Using the spin of an open shell in a 2-RDM bound: 5 electrons in 6 orbitals of Si₄⁻ as a regular tetrahedron with edges of 2.15 Å

Si₄⁻, as a regular tetrahedron with edges of 2.15 Å. We keep 5 electrons in 6 localized ROHF/6-31G orbitals of the doublet, and freeze the other 52. Filled in the mean field: 1 = sp(Si1), 2 = σ(Si1–Si2–Si4). Half filled: 3 = p(Si1) − p(Si2) − p(Si3) + p(Si4). Empty: 4 = σ*(Si2–Si3–Si4), 5 = σ*(Si1–Si4), 6 = sp(Si1) − sp(Si2) − sp(Si3) + sp(Si4).

H = Σ h_pq E_pq + ½ Σ (pq|rs)(E_pq E_rs − δ_qr E_ps), where E_pq = a_p†a_q + b_p†b_q, and a and b annihilate up and down electrons. Our bounds are for this finite model, defined by these rounded integrals, with h_pq = h_qp, (pq|rs) = (qp|rs) = (rs|pq) and all others zero. Repulsion integrals under 6 were replaced by their mean field. All energies are in millihartree.
h11 = −1378, h22 = −1607, h33 = −1084, h44 = −824, h55 = −951, h66 = −827, h12 = −71, h13 = −16, h15 = −50, h16 = −19, h23 = −46, h24 = −33, h25 = −68, h26 = −45, h34 = 20, h35 = −79, h36 = 52, h45 = −13, h46 = 35
(11|11) = 427, (11|22) = 255, (11|33) = 227, (11|44) = 185, (11|55) = 284, (11|66) = 230, (22|22) = 416, (22|33) = 272, (22|44) = 289, (22|55) = 309, (22|66) = 291, (33|33) = 260, (33|44) = 242, (33|55) = 253, (33|66) = 251, (44|44) = 325, (44|55) = 272, (44|66) = 252, (55|55) = 325, (55|66) = 257, (66|66) = 272
(12|12) = 12, (13|13) = 16, (15|15) = 37, (16|16) = 16, (23|23) = 30, (24|24) = 33, (25|25) = 31, (26|26) = 24, (34|34) = 13, (35|35) = 28, (36|36) = 19, (45|45) = 13, (46|46) = 20, (56|56) = 9
(11|12) = 10, (11|15) = −20, (11|16) = −15, (11|23) = 22, (11|24) = 16, (11|25) = 38, (11|26) = 13, (11|35) = 49, (11|36) = −23, (22|12) = 8, (22|13) = 7, (22|15) = 31, (22|16) = 12, (22|26) = 9, (22|34) = −17, (22|45) = 16, (22|46) = −23, (33|15) = 17, (33|16) = 10, (33|26) = 7, (44|15) = 27, (44|16) = 9, (44|23) = 9, (44|24) = −32, (44|25) = −26, (44|26) = 11, (44|35) = −29, (55|12) = 6, (55|15) = 23, (55|23) = 32, (55|24) = −15, (55|26) = 26, (55|36) = −15, (66|15) = 14, (66|16) = 15, (66|24) = 9, (66|26) = 10
(12|15) = 8, (12|25) = 9, (13|15) = 20, (13|16) = −11, (13|23) = 7, (15|23) = 9, (15|24) = −7, (15|35) = −7, (16|23) = −6, (23|24) = −15, (23|26) = 17, (23|36) = −7, (23|46) = 11, (24|25) = 19, (24|26) = −10, (24|35) = 14, (24|36) = 9, (25|35) = 22, (26|34) = 8, (26|46) = 11, (34|45) = −7, (34|46) = 8

How cheaply can we narrow the window on the energy E of the lowest doublet, and how much comes from its spin alone? The variational 2-RDM (two-electron reduced density matrix) lower bound, or bootstrap, is a semidefinite program. Its unknowns are the one- and two-body moments (expectation values), and it minimizes ⟨H⟩ under conditions that the true state meets. The moments that it finds, the minimizer, need not be those of any state. They can be taken real, and averaged over spin rotations. For an open shell, averaging over rotations makes the program smaller but the bound weaker. We start with the sum rules ⟨N⟩ = 5, ⟨E_pq N⟩ = 5⟨E_pq⟩ and ⟨S²⟩ = ¾, and with ⟨O†O⟩ ≥ 0 for every O that removes two electrons (the P condition), adds two (Q) or moves one (G). Our plan from the start is to take the state with Sz = S in place of the average over rotations. In the first step we compare that with some cheap conditions, and then we set a target for the gap. At each later step we try further conditions, going on to larger ones, up to a limit, if none gains much. We shortlist them by their results, and from that list keep the cheapest that meets the target, or else the cheapest that gains at least half as much as the best.

For orbital 1, say, α1 = a1†a1, β1 = b1†b1, α1′ = 1 − α1, n1 = E11, m1 = 2 − n1, S1 is its spin, and d1 projects on double occupation. A configuration lists the number of electrons in each orbital. The upper bound comes from a truncated configuration-interaction (CI) trial state, here CISD (up to two electrons moved from 221000), at −4270.981. Its main configurations, with their weights rounded down, are 221000 99.1%, 021020 0.16%, 022010 0.10%, 201200 0.07%, 210020 0.06%, 201020 0.06%. We build several such states with the help of full CI, which is affordable here, and pick one with a small error. Full CI also guides the search, by showing how much is left to gain. Numbers are computed in floating point unless they are called proved. Proved bounds are rounded outwards. Unproved energies and gains can be off by 1 in their last digit, as we round them so that they add up. Working uses the printed numbers, an expectation value given without working uses the unrounded moments, and a 0 may be a small number rounded.

Step 1. P, Q and G give −4273.321, which leaves a gap of 2.340. We show a few of the moments, rounded, in units of 10⁻⁵. We mostly pick ones that differ a lot from the trial state's, or that a test below depends on.
moment | meaning | trial state | minimizer
m1 | holes in sp(Si1) | 718 | 1176
m1m2 | holes in sp(Si1) times holes in σ(Si1–Si2–Si4) | 59 | 672
m1n5 | holes in sp(Si1) times electrons in σ*(Si1–Si4) | 938 | 1492
m1n6 | holes in sp(Si1) times electrons in orbital 6 | 133 | 595
m2n5 | holes in σ(Si1–Si2–Si4) times electrons in σ*(Si1–Si4) | 592 | 1134
E51E32 | electrons from sp(Si1) to σ*(Si1–Si4) and from σ(Si1–Si2–Si4) to orbital 3 | −2043 | −4928
E52E53 | electrons from σ(Si1–Si2–Si4) to σ*(Si1–Si4) and from orbital 3 to σ*(Si1–Si4) | −2541 | −3746
Against the trial state, the minimizer changes the terms of H that move no electrons by +3.12. Among the others, it saves most on moving two electrons from σ(Si1–Si2–Si4) and orbital 3 to σ*(Si1–Si4) (−0.53), then two electrons from sp(Si1) and σ(Si1–Si2–Si4) to orbital 3 and σ*(Si1–Si4) (−0.52), then two electrons from σ(Si1–Si2–Si4) and orbital 3 to σ*(Si2–Si3–Si4) and orbital 6 (−0.37).

To find the numbered tests, we scan thousands of simple inequalities and equations at the minimizer, and pick a few that it breaks, favouring short ones with a large estimated gain.

Erdahl's T1 condition is ⟨O†O + OO†⟩ ≥ 0 for any sum O of products of three annihilators. The three-body terms cancel.
(1) This tests the amplitude for moving an electron from σ(Si1–Si2–Si4) to orbital 3 with the T1 operators u = a1a2a5, v = a1a2a6 and w = a1a3a5, writing (u,v) for ⟨u†v + vu†⟩.
(u,u) = ⟨α1α2α5 + α1′α2′α5′⟩ = ⟨α5 + α1′α2′ − α1′α5 − α2′α5⟩ = 525 + 173 − 399 − 281 = 18
(v,v) = ⟨α1α2α6 + α1′α2′α6′⟩ = ⟨α6 + α1′α2′ − α1′α6 − α2′α6⟩ = 211 + 173 − 158 − 174 = 52
(w,w) = ⟨α1α3α5 + α1′α3′α5′⟩ = ⟨α1′ − α1′α3 − α1′α5 + α3α5⟩ = 588 − 356 − 399 + 265 = 98
(u,v) = ⟨a6†a5 − a6†a5α1′ − a6†a5α2′⟩ = −43 − (−51) − (−41) = 49
(u,w) = ⟨−a3†a2α1′ + a3†a2α5⟩ = −(−5) + (−91) = −86
(v,w) = ⟨a3†a5†a6a2⟩ = −2
For O = 2u − v + w, (O,O) = 4(18) + 52 + 98 − 4(49) + 4(−86) − 2(−2) = −314, which is impossible. The trial state gives 77.

(2) X = α1′ + β2′ − α5 − α6 takes integer values, so X(X − 1) ≥ 0.
⟨½X(X − 1)⟩ = ⟨α5 + α6 + α1′β2′ − α1′α5 − α1′α6 − β2′α5 − β2′α6 + α5α6⟩ = 525 + 211 + 163 − 399 − 158 − 285 − 178 + 75 = −46, which is impossible. The trial state gives 63. Mixing in 46/109 ≈ 42% of the trial state would repair it, so alone it can close at most that much of the gap.

T2 is like T1, but for products of a creator followed by two annihilators. Braces limit O to some orbitals. Three sets in braces give the orbitals for each of O's three factors. Doublet or quartet limits O to that spin.
A condition's cost is its number of Lagrange multipliers: one for an equation or inequality, and r(r + 1)/2 for each spin block with r rows, which makes 2034 for P, Q and G. Its least eigenvalue is that of its matrix at the current minimizer, in the moments' units, with a row for each distinct product of operators. Its gain is the rise in the bound when we add it and solve again.
Instead of averaging over rotations, we can take the member |ψ⟩ of the multiplet with Sz = S. Its up and down moments are then separate unknowns, the sum rules say that N↑ − 3, N↓ − 2 and S₊ = Σ a_p†b_p annihilate it, and each block has one change in Sz instead of one spin.
To search for good orbitals for a type of condition, we estimate the gains of many choices, solve with up to three of the most promising, and list the best. Other candidates may just take the orbitals of a numbered test. In all we solve with 14 conditions, and list 8.
condition | cost | least eigenvalue | gain
(2) alone | 1 | – | 0.019
(1) with any coefficients | 6 | −53 | 0.032
T1 on {1}{2,3}{5,6} | 46 | −53 | 0.032
quartet T2 on {1,2,3}†{1,4,5}{2,4,5} | 171 | −62 | 0.093
T1 on {1,2,3,5} | 220 | −205 | 0.163
quartet T2 on {1,2,3,5} | 300 | −104 | 0.245
T2 on {2,5}†{1,2,3}{3,4,5} | 731 | −163 | 0.209
P, Q and G for Sz = S | 5772 | – | 1.452
Taking Sz = S gains most in this table, but we put a low cap on the others' cost. Adding all of T1 instead would gain 1.376 at a cost of 2695. As planned, we take Sz = S from now on, and the gap falls to 0.888. We set a target of 0.15.

Step 2.
moment | meaning | trial state | minimizer
d5 | σ*(Si1–Si4) doubly occupied | 303 | 353
m1m2 | holes in sp(Si1) times holes in σ(Si1–Si2–Si4) | 59 | 620
m1n5 | holes in sp(Si1) times electrons in σ*(Si1–Si4) | 938 | 1273
α1 − β1 | spin density of sp(Si1) | 42 | 171
α3 − β3 | spin density of orbital 3 | 99569 | 99396

The negative eigenvalues of the whole T1 matrix, over spin orbitals, add up to −2787 in those units, with most weight on products of the orbitals 125 (7%), 234 (6%), 245 (6%) and 135 (5%). Those of T2 add up to −15157, led by 2†25 (3%), 2†23 (3%), 5†26 (2%) and 2†15 (2%).

(3) This tests the amplitude for moving an electron from sp(Si1) to σ(Si1–Si2–Si4) with the T1 operators u = a1b2b5, v = a1b1b5 and w = a1b2b3.
(u,u) = ⟨α1β2β5 + α1′β2′β5′⟩ = ⟨β5 + α1′β2′ − α1′β5 − β2′β5⟩ = 387 + 94 − 208 − 231 = 42
(v,v) = ⟨α1β1β5 + α1′β1′β5′⟩ = ⟨β5 + α1′β1′ − α1′β5 − β1′β5⟩ = 387 + 370 − 208 − 314 = 235
(w,w) = ⟨α1β2β3 + α1′β2′β3′⟩ = ⟨β3 + α1′β2′ − α1′β3 − β2′β3⟩ = 350 + 94 − 198 − 181 = 65
(u,v) = ⟨−b2†b1α1′ + b2†b1β5⟩ = −(−37) + 79 = 116
(u,w) = ⟨b5†b3 − b5†b3α1′ − b5†b3β2′⟩ = 110 − 163 − (−4) = −49
(v,w) = ⟨b1†b5†b3b2⟩ = 19
For O = 2u − v + w, (O,O) = 4(42) + 235 + 65 − 4(116) + 4(−49) − 2(19) = −230, which is impossible. The trial state gives 176. So alone it can close at most 230/406 ≈ 57% of the gap.

(4) In a doublet, the spins of orbitals 3 and 6 are correlated equally along every axis, since 3 S3z S6z − S3·S6 has spin 2, which can't couple ½ to ½.
⟨3 S3z S6z − S3·S6⟩ = ⟨½ α3α6 − ½ β3α6 − ½ α3β6 + a3†b6†b3a6 + ½ β3β6⟩ = ½(91) − ½(122) − ½(53) + 6 + ½(20) = −26, which is impossible.

(5) This tests the amplitude for moving an electron from σ*(Si2–Si3–Si4) to σ*(Si1–Si4) with the T2 operators u = b5†a1a5, v = b4†a1a5 and w = b2†a1a3.
(u,u) = ⟨α1α5β5′ + α1′α5′β5⟩ = ⟨α5 − α1′α5 + α1′β5 − α5β5⟩ = 544 − 358 + 208 − 353 = 41
(v,v) = ⟨α1β4′α5 + α1′β4α5′⟩ = ⟨α5 + α1′β4 − α1′α5 − β4α5⟩ = 544 + 15 − 358 − 93 = 108
(w,w) = ⟨α1β2′α3 + α1′β2α3′⟩ = ⟨α1′ − α1′β2′ − α1′α3 + β2′α3⟩ = 397 − 94 − 334 + 281 = 250
(u,v) = ⟨b5†b4α1′ − b5†b4α5⟩ = 6 − 101 = −95
(u,w) = ⟨−a3†b5†b2a5⟩ = −27
(v,w) = ⟨−a3†b4†b2a5⟩ = −62
For O = 3u + 2v + w, (O,O) = 9(41) + 4(108) + 250 + 12(−95) + 6(−27) + 4(−62) = −499, which is impossible. The trial state gives 357. So alone it can close at most 499/856 ≈ 58% of the gap.

We can ask that a few orbitals have a positive reduced density matrix, with only the electron numbers and spins that the other orbitals can complete. Its higher moments are new unknowns, shared with any other condition on those orbitals. Spin-resolved P, Q and G count only the part of O|ψ⟩ whose spin equals its Sz = M ≥ 0. With O′ = [S₊, O] and O″ = [S₊, O′], its squared norm is ⟨O†O⟩ − ⟨O′†O′⟩/(2M + 2) + ⟨O″†O″⟩/(2(2M + 2)(2M + 3)). The quadrupole sum rules say that all two-body operators of spin 2 have zero expectation in a doublet.
We solve with 15 conditions, and list 12.
condition | cost | least eigenvalue | gain
(5) alone | 1 | – | 0.009
(3) alone | 1 | – | 0.009
(3) with any coefficients | 6 | −38 | 0.009
density matrix of {1,2} | 26 | – | 0.007
T1 on {2,3,4} | 92 | −45 | 0.011
T2 on {2,4} | 116 | −12 | 0.001
quadrupole sum rules | 120 | – | 0.099
T2 on {2,4,5}†{1}{3,5} | 384 | −40 | 0.024
T1 on {1,2}{1,3,5}{2,3,5} | 526 | −85 | 0.086
spin-resolved P | 786 | −34 | 0.028
spin-resolved Q | 786 | −52 | 0.042
spin-resolved G | 3294 | −65 | 0.189
We keep the quadrupole sum rules, and the gap falls to 0.789.

Step 3. The unit is now 10⁻⁴.
moment | meaning | trial state | minimizer
m1m2 | holes in sp(Si1) times holes in σ(Si1–Si2–Si4) | 6 | 59
m1n5 | holes in sp(Si1) times electrons in σ*(Si1–Si4) | 94 | 126
α1 − β1 | spin density of sp(Si1) | 4 | 15
α3 − β3 | spin density of orbital 3 | 9957 | 9943
E62E43 | electrons from σ(Si1–Si2–Si4) to orbital 6 and from orbital 3 to σ*(Si2–Si3–Si4) | −97 | −180

The negative eigenvalues of T1 add up to −243, led by 234 (7%), 125 (6%), 245 (6%) and 135 (5%). Those of T2 add up to −1338, led by 2†25 (3%), 2†23 (3%), 2†15 (3%) and 5†26 (3%).

(6) This tests the amplitude for moving an electron from orbital 3 to σ*(Si1–Si4) with the T1 operators u = a1b1b5, v = a1b2b5, w = a1b1b3 and x = a2b2b5.
(u,u) = ⟨α1β1β5 + α1′β1′β5′⟩ = ⟨β5 + α1′β1′ − α1′β5 − β1′β5⟩ = 24
(v,v) = ⟨α1β2β5 + α1′β2′β5′⟩ = ⟨β5 + α1′β2′ − α1′β5 − β2′β5⟩ = 4
(w,w) = ⟨α1β1β3 + α1′β1′β3′⟩ = ⟨β3 + α1′β1′ − α1′β3 − β1′β3⟩ = 22
(x,x) = ⟨α2β2β5 + α2′β2′β5′⟩ = ⟨β5 + α2′β2′ − α2′β5 − β2′β5⟩ = 36
(u,v) = ⟨−b2†b1α1′ + b2†b1β5⟩ = 11
(u,w) = ⟨b5†b3 − b5†b3α1′ − b5†b3β1′⟩ = −21
(u,x) = ⟨a2†b2†b1a1⟩ = 10
(v,w) = ⟨b2†b5†b3b1⟩ = −5
(v,x) = ⟨−a2†a1β2′ + a2†a1β5⟩ = −2
(w,x) = 0
For O = 3u − 3v + 2w − x, (O,O) = 9(24) + 9(4) + 4(22) + 36 − 18(11) + 12(−21) − 6(10) − 12(−5) + 6(−2) − 4(0) = −86, which is impossible. The trial state gives 88. So alone it can close at most 86/174 ≈ 49% of the gap.

T2′ extends T2 by letting each of its two squares add its own single annihilators, on any of the same orbitals, to O.
We solve with 14 conditions, and list 10.
condition | cost | least eigenvalue | gain
(6) alone | 1 | – | 0.013
(6) with any coefficients | 10 | −3.5 | 0.014
density matrix of {1,2} | 26 | – | 0.003
T1 on {2,3,4} | 92 | −3.9 | 0.008
T2 on {1,2} | 116 | −0.28 | 0.000
T2′ on {1,2}†{2}{4} | 162 | −1.0 | 0.002
density matrices of all pairs | 390 | – | 0.004
spin-resolved Q | 786 | −2.9 | 0.030
spin-resolved P | 786 | −2.8 | 0.027
spin-resolved G | 3294 | −5.3 | 0.175
We keep spin-resolved G, and the gap falls to 0.614.

Step 4. The unit is now 10⁻⁵.
moment | meaning | trial state | minimizer
m1m2 | holes in sp(Si1) times holes in σ(Si1–Si2–Si4) | 59 | 488
m2n4 | holes in σ(Si1–Si2–Si4) times electrons in σ*(Si2–Si3–Si4) | 616 | 785
α1 − β1 | spin density of sp(Si1) | 42 | 112
α3 − β3 | spin density of orbital 3 | 99569 | 99466
E51² | a pair from sp(Si1) to σ*(Si1–Si4) | −8008 | −8431
Against the trial state, the minimizer changes the terms of H that move no electrons by +1.01. Among the others, it saves most on moving a pair from sp(Si1) to σ*(Si1–Si4) (−0.16), then a pair from sp(Si1) to orbital 6 (−0.15), then a pair from σ(Si1–Si2–Si4) to σ*(Si1–Si4) (−0.12).

The negative eigenvalues of T1 add up to −1623, led by 234 (9%), 135 (6%), 125 (6%) and 156 (5%). Those of T2 add up to −8612, led by 2†15 (3%), 2†25 (3%), 5†26 (3%) and 2†23 (2%).

(7) X = α3 + α4 − α2′ takes integer values, so X(X − 1) ≥ 0.
⟨½X(X − 1)⟩ = ⟨α2′ − α2′α3 − α2′α4 + α3α4⟩ = 378 − 303 − 228 + 139 = −14, which is impossible. The trial state gives 1.

(8) This tests the amplitude for moving an electron from σ(Si1–Si2–Si4) to orbital 3 with the T1 operators u = a2a3a4, v = a2a4a6 and w = a3a4a6.
(u,u) = ⟨α2α3α4 + α2′α3′α4′⟩ = ⟨α2′ − α2′α3 − α2′α4 + α3α4⟩ = −14, which is already impossible
(v,v) = ⟨α2α4α6 + α2′α4′α6′⟩ = ⟨α2′ − α2′α4 − α2′α6 + α4α6⟩ = 75
(w,w) = ⟨α3α4α6 + α3′α4′α6′⟩ = ⟨1 − α3 − α4 − α6 + α3α4 + α3α6 + α4α6⟩ = 92
(u,v) = ⟨a6†a3α2′ − a6†a3α4⟩ = 10
(u,w) = ⟨−a6†a2 + a6†a2α3 + a6†a2α4⟩ = 4
(v,w) = ⟨−a3†a2 + a3†a2α4 + a3†a2α6⟩ = 96
For O = u − v + w, (O,O) = −14 + 75 + 92 − 2(10) + 2(4) − 2(96) = −51, which is impossible. The trial state gives 6.9.

We solve with 25 conditions, and list 12. From a long list like this one we also drop some at random, but never the best of all.
condition | cost | least eigenvalue | gain
(7) alone | 1 | – | 0.003
(8) with any coefficients | 6 | −18 | 0.011
density matrix of {1,2,5} | 218 | – | 0.099
T1 on {1,2,3}{1,2,5}{1,2,5} | 482 | −41 | 0.036
T1 on {1,2,3,5} | 620 | −43 | 0.042
density matrices of {1,2,4}, {1,2,5} and {1,3,5} | 654 | – | 0.122
spin-resolved P | 786 | −8.3 | 0.011
spin-resolved Q | 786 | −14 | 0.014
density matrices of {1,2,3}, {1,2,4}, {1,2,5} and {1,3,5} | 872 | – | 0.125
T2′ on {2,5,6}†{1}{2,3,5} | 1496 | −37 | 0.017
T2 on {1,2,5}†{1,5}{1,2,3} | 2592 | −25 | 0.013
T1 on {1,2,3,4,5} | 2660 | −80 | 0.162
We keep the density matrix of {1,2,5}, and the gap falls to 0.515.

Step 5.
moment | meaning | trial state | minimizer
m1m2 | holes in sp(Si1) times holes in σ(Si1–Si2–Si4) | 59 | 369
m2n4 | holes in σ(Si1–Si2–Si4) times electrons in σ*(Si2–Si3–Si4) | 616 | 765
α1 − β1 | spin density of sp(Si1) | 42 | 118
α3 − β3 | spin density of orbital 3 | 99569 | 99483
E61² | a pair from sp(Si1) to orbital 6 | −2855 | −3834

The negative eigenvalues of T1 add up to −1369, led by 234 (9%), 156 (5%), 126 (5%) and 135 (5%). Those of T2 add up to −6950, led by 5†26 (3%), 2†25 (3%), 2†15 (3%) and 2†23 (3%).

(9) This tests the amplitude for moving an electron from sp(Si1) to orbital 3 with the T1 operators u = a2a3a4, v = a1a2a4, w = a1a2a6 and x = a2a3a6.
(u,u) = ⟨α2α3α4 + α2′α3′α4′⟩ = ⟨α2′ − α2′α3 − α2′α4 + α3α4⟩ = −12, which is already impossible
(v,v) = ⟨α1α2α4 + α1′α2′α4′⟩ = ⟨α4 + α1′α2′ − α1′α4 − α2′α4⟩ = 37
(w,w) = ⟨α1α2α6 + α1′α2′α6′⟩ = ⟨α6 + α1′α2′ − α1′α6 − α2′α6⟩ = 21
(x,x) = ⟨α2α3α6 + α2′α3′α6′⟩ = ⟨α2′ − α2′α3 − α2′α6 + α3α6⟩ = 94
(u,v) = ⟨a3†a1α2′ − a3†a1α4⟩ = 14
(u,w) = ⟨−a3†a4†a6a1⟩ = −4
(u,x) = ⟨−a6†a4α2′ + a6†a4α3⟩ = 14
(v,w) = ⟨a6†a4 − a6†a4α1′ − a6†a4α2′⟩ = 14
(v,x) = ⟨−a3†a6†a4a1⟩ = 2
(w,x) = ⟨a3†a1α2′ − a3†a1α6⟩ = 37
For O = 3u − v + w − x, (O,O) = 9(−12) + 37 + 21 + 94 − 6(14) + 6(−4) − 6(14) − 2(14) + 2(2) − 2(37) = −246, which is impossible. The trial state gives 71.

We solve with 14 conditions, and list 11.
condition | cost | least eigenvalue | gain
(9) with any coefficients | 10 | −21 | 0.007
T1 on {2}{1,3}{4,6} | 176 | −21 | 0.007
density matrix of {1,3,5} | 218 | – | 0.010
spin-resolved Q | 786 | −14 | 0.016
spin-resolved P | 786 | −7.5 | 0.010
density matrices of {1,3,5}, {1,4,5}, {2,3,5} and {2,4,6} | 872 | – | 0.026
T2 on {2,4,6} | 1422 | −8.3 | 0.001
T1 on {2,3,4,5,6} | 2660 | −63 | 0.129
T2 on {2,3,4,6} | 8432 | −50 | 0.048
all of T1 | 8610 | −95 | 0.370
T2′ on {1,2,3,4,5}†{2,5}{1,3,5} | 8840 | −52 | 0.064
We keep all of T1, and the gap falls to 0.145.

That meets the target. All three spin-resolved conditions and the quadrupole sum rules, in place of our additions, would leave 0.590. Leaving out each addition in turn would lose 0.011, 0.011, 0.006 and 0.370. For comparison, P, Q and G for Sz = S would leave 0.177 with all of T1 at a cost of 8610, or 0.070 with all of T2′ at a cost of 109632.

For the conditions that we kept, the Lagrange multipliers write H as a constant plus terms with nonnegative expectation values (a sum-of-squares certificate, too long to print). Rounding them and the trial state, checking in exact arithmetic and rounding the result outwards proves −4271.127 ≤ E ≤ −4270.981.
Evaluating the certificate in the trial state shows where the remaining gap is, rounded so as to add up: 0.011 in P, 0.004 in Q, 0.007 in G, 0.056 in spin-resolved G, 0.005 in the density matrix of {1,2,5} and 0.062 in all of T1. The other condition has under 0.001. Full CI gives −4271.049, so 0.068 of the gap is the trial state's own error.